Ground-state bootstrap of a loop of four Josephson junctions

Superconducting islands 1, 2 and 3 and the ground, 0, are joined by the junctions 1–0 (area 2), 1–3 (area 0.75), 2–0 and 2–3 (area 2, flux phase π/2). A junction of the default area, 1, has capacitance C and Josephson energy 3, in units of e²/2C. H = 4nᵀc⁻¹n + V, where c is the capacitance matrix in units of C, nⱼ = −i ∂/∂φⱼ counts Cooper pairs, with no cut-off, and
  V = −6 cos φ₁ − 3 cos φ₂ − 2.25 cos(φ₁ − φ₃) + 6 sin(φ₂ − φ₃).
Bound the ground energy E₀ on both sides.

Bounds, including derived ones, are rounded outwards (lower ones down, upper ones up). Gaps and growth factors come from the printed numbers.

Here c = [2.75, 0, −0.75; 0, 3, −2; −0.75, −2, 2.75], so the charging energy is 1.7n₁² + 1.2n₁n₂ + 1.8n₁n₃ + 2.8n₂² + 4.4n₂n₃ + 3.3n₃². For an angle θ, write i[H, θ] = 2κm with [θ, m] = i, and V′ = i[m, V]. The stationarity of m sin tθ is the recursion 2κt⟨m cos tθ m⟩ = ⟨V′ sin tθ⟩ − ½κt³⟨cos tθ⟩. For instance, at t = 1:
  θ = φ₁: κ = 1.7, m = (17n₁ + 6n₂ + 9n₃)/17, V′ = (102 sin φ₁ + 18 sin φ₂ + 18 sin(φ₁ − φ₃) − 18 cos(φ₂ − φ₃))/17
    ⟨m cos θ m⟩ = (1020 − 289⟨cos φ₁⟩ + 180⟨cos φ₃⟩ − 1020⟨cos 2φ₁⟩ − 180⟨cos(φ₁ + φ₂)⟩ + 180⟨cos(φ₁ − φ₂)⟩ − 180⟨cos(2φ₁ − φ₃)⟩ − 180⟨sin(φ₁ + φ₂ − φ₃)⟩ − 180⟨sin(φ₁ − φ₂ + φ₃)⟩)/1156
  θ = φ₁ − φ₃: κ = 3.2, m = 0.25n₁ − 0.5n₂ − 0.75n₃, V′ = 1.5 sin φ₁ − 1.5 sin φ₂ + 2.25 sin(φ₁ − φ₃) + 1.5 cos(φ₂ − φ₃)
    ⟨m cos θ m⟩ = (45 + 30⟨cos φ₃⟩ − 64⟨cos(φ₁ − φ₃)⟩ + 30⟨sin(φ₁ − φ₂)⟩ − 30⟨cos(2φ₁ − φ₃)⟩ + 30⟨cos(φ₁ + φ₂ − φ₃)⟩ − 30⟨cos(φ₁ − φ₂ − φ₃)⟩ − 45⟨cos(2φ₁ − 2φ₃)⟩ + 30⟨sin(φ₁ + φ₂ − 2φ₃)⟩)/256

For a real periodic F, H is the local energy ε = (H exp F)/exp F plus a positive form in the operators ∂ⱼ − ∂ⱼF. Take
  F = 1.2 cos φ₁ + 0.5 cos φ₂ + 0.4 cos(φ₁ − φ₃) − 1.2 sin(φ₂ − φ₃)
  ∂₁F = −1.2 sin φ₁ − 0.4 sin(φ₁ − φ₃)
  ∂₂F = −0.5 sin φ₂ − 1.2 cos(φ₂ − φ₃)
  ∂₃F = 0.4 sin(φ₁ − φ₃) + 1.2 cos(φ₂ − φ₃)
  ε = −3.054 − 3.96 cos φ₁ − 1.6 cos φ₂ − 0.384 cos φ₃ − 0.36 sin φ₃ + 1.224 cos 2φ₁ + 0.36 cos(φ₁ + φ₂) − 0.97 cos(φ₁ − φ₃) − 0.36 cos(φ₁ − φ₂) − 0.384 sin(φ₁ − φ₂) + 0.35 cos 2φ₂ + 3.96 sin(φ₂ − φ₃) + 0.384 cos(2φ₁ − φ₃) − 0.32 cos(φ₁ + φ₂ − φ₃) + 0.432 sin(φ₁ + φ₂ − φ₃) + 0.432 sin(φ₁ − φ₂ + φ₃) + 0.32 cos(φ₁ − φ₂ − φ₃) − 0.36 sin(2φ₂ − φ₃) + 0.256 cos(2φ₁ − 2φ₃) − 0.384 sin(φ₁ + φ₂ − 2φ₃) − 1.224 cos(2φ₂ − 2φ₃)
A sum of squares proves ε ≥ −10.7, so E₀ ≥ −10.7.

At level L, an operator O combines products of up to L of V's exponentials, and of up to L − 1 with one nⱼ. Every state has ⟨O†O⟩ ≥ 0, and the ground state is stationary and has ⟨O†[H, O]⟩ ≥ 0 too. The least and greatest ⟨H⟩ that they allow bound E₀, by exactly checked semidefinite duals. The gap is from the lower bound to the best trial energy, relative to the zero-point energy, E₀ − min V ≈ 6.56.

L | operators | lower, from ⟨O†O⟩ alone | lower | upper | gap | seconds
1 | 12 | −10.26 | −10.12 | none | 0.079 | 0.1
2 | 62 | −9.646 | −9.615 | −7.68 | 0.0020 | 40

Trial states give E₀ ≤ −7.54 (a product state) and E₀ ≤ −9.602 (all |nⱼ| ≤ 9). With constraints left out at level 2:

restriction | lower | distance from the best trial energy grows by
no product of two exponentials | −9.674 | ×5.5
no new operator uses φ₁ | −9.656 | ×4.2
no new operator uses φ₂ − φ₃ | −9.656 | ×4.2

The constraints bound other means too. The last two columns are uncertified.

mean of | certified at level 2, with ⟨H⟩ ≤ the trial energy | an optimum of ⟨O†O⟩ ≥ 0 at level 1 | product state
cos φ₁ | [0.8002, 0.8061] | 0.80 | 0.81
cos(φ₁ − φ₃) | [0.482, 0.501] | 0.51 | 0.45
cos φ₂ | [0.597, 0.622] | 0.63 | 0.71
sin(φ₂ − φ₃) | [−0.8061, −0.8002] | −0.80 | −0.54

With a flux phase of 0 on junction 2–3 instead, level 2 and a trial state put E₀ in [−10.371, −10.358], lower by at least 0.743. With a flux phase of π on junction 2–3 instead, level 2 and a trial state put E₀ in [−8.222, −8.210], higher by at least 1.38. The harmonic approximation min V + ½Σω, with min V ≈ −16.162 and ω ≈ 4.50, 4.75, 4.84, gives −9.117, which is provably too high.